How densely can bosons fill a Landau level with some angular momenta forbidden?

Bosons with two flavours occupy one Landau level of the infinite plane, with magnetic length 1, and m is a pair's relative angular momentum. We bound the greatest filling ν, in particles per flux quantum, at which (a) no pair has m = 0, 1 or 4; (b) no pair has m = 0, 1, 3 or 4; (c) no pair has m = 0, 2, 3, 4 or 5.

Ceilings on ν are rounded up, and ratios come from the printed numbers.

The guiding centres Rⱼ have a structure factor s = ⟨|Σⱼ exp(ik·Rⱼ)|²⟩/N ≥ 0, averaged over angles and without the mean density's peak. Write x = k² and [f] = ∫s f exp(−x/2) dx. A particle has on average aₘ = 2ν − 2(−1)ᵐ + [Lₘ] ≥ 0 partners of relative angular momentum m, with Laguerre's Lₘ(x). Swapping a pair's flavours gives (−1)ᵐ, so the SU(2) generators' structure factor, also nonnegative, has moments [Lₘ]′ = 3 + (1/2)aₘ for even m and −3 − (3/2)aₘ for odd m. A nonnegative function has a nonnegative moment, and adding amplitudes until only ν is left caps ν. Interval arithmetic proves each inequality for all x ≥ 0.

(a) a₀ = a₁ = a₄ = 0. Halperin's state, with powers 6 (like) and 5 (unlike), reaches ν = 2/11.
W = 0.86L₀ + 0.15L₁ − 0.02L₃ = 0.99 − 0.09x − 0.06x²/2 + 0.02x³/6 ≥ 0

x | 0.5 | 0.9 | 2 | 4 | 7 | 7.4 | 10 | 15
W | 0.938 | 0.887 | 0.717 | 0.363 | 0.033 | 0.032 | 0.423 | 4.140

So 0 ≤ [W] + 0.02a₃ = 1.46 − 1.98ν, and ν ≤ 0.7374.

(b) a₀ = a₁ = a₃ = a₄ = 0. Halperin's state, with powers 6 (like) and 5 (unlike), reaches ν = 2/11.
W = 0.86L₀ + 0.15L₁ − 0.02L₃ = 0.99 − 0.09x − 0.06x²/2 + 0.02x³/6 ≥ 0

x | 0.5 | 0.9 | 2 | 4 | 7 | 7.4 | 10 | 15
W | 0.938 | 0.887 | 0.717 | 0.363 | 0.033 | 0.032 | 0.423 | 4.140

So 0 ≤ [W] = 1.46 − 1.98ν, and ν ≤ 0.7374.

(c) a₀ = a₂ = a₃ = a₄ = a₅ = 0. Laughlin's Π(zᵢ − zⱼ)⁶, in one flavour, reaches ν = 1/6.
W = 0.393L₀ + 0.206L₂ + 0.216L₃ + 0.145L₄ + 0.047L₅ − 0.007L₇ = 1 − 1.826x + 2.047x²/2 − 1.021x³/6 + 0.135x⁴/24 + 0.1x⁵/120 − 0.049x⁶/720 + 0.007x⁷/5040 ≥ 0

x | 0.5 | 1.3 | 2.4 | 4 | 6.9 | 8.9 | 16.4 | 21.1
W | 0.32 | 0.0009 | 0.40 | 1.22 | 0.70 | 0.01 | 10.34 | 0.25

So 0 ≤ [W] + 0.007a₇ = 0.976 − 2ν, and ν ≤ 0.4880.

Optimized ceilings on ν follow, first from the pair constraints up to a given m, and last with one group of them left out.

Constraints | (a) | (b) | (c) | Time
m ≤ 4 | 0.7288 | 0.7288 | – | 0.03 s
m ≤ 5 | 0.6961 | 0.6961 | 0.5734 | 0.04 s
m ≤ 7 | 0.6948 | 0.6948 | 0.4877 | 0.05 s
m ≤ 11 | 0.6935 | 0.6935 | 0.4745 | 0.09 s
m ≤ 15 | 0.6923 | 0.6923 | 0.4726 | 0.1 s
m ≤ 19 | 0.6922 | 0.6922 | 0.4720 | 0.2 s
m ≤ 19 without aₘ ≥ 0 | 0.7428 | 0.7084 | 0.4988 | –
m ≤ 19 without the flavour channel | 0.6922 | 0.6922 | 0.4775 | –

So the greatest filling lies (a) between 2/11 and 0.6922, a ratio of 3.81; (b) between 2/11 and 0.6922, a ratio of 3.81; (c) between 1/6 and 0.4720, a ratio of 2.83. With pair constraints alone, the relaxations' optima begin with these uncertified amplitudes, where 0 means under 0.0005:

m | 0 | 1 | 2 | 3 | 4 | 5 | 6 | 7 | 8 | 9
(a) aₘ | 0 | 0 | 5.52 | 0 | 0 | 0 | 0 | 5.12 | 4.58 | 0
(b) aₘ | 0 | 0 | 5.52 | 0 | 0 | 0 | 0 | 5.12 | 4.58 | 0
(c) aₘ | 0 | 1.89 | 0 | 0 | 0 | 0 | 5.10 | 0 | 0 | 0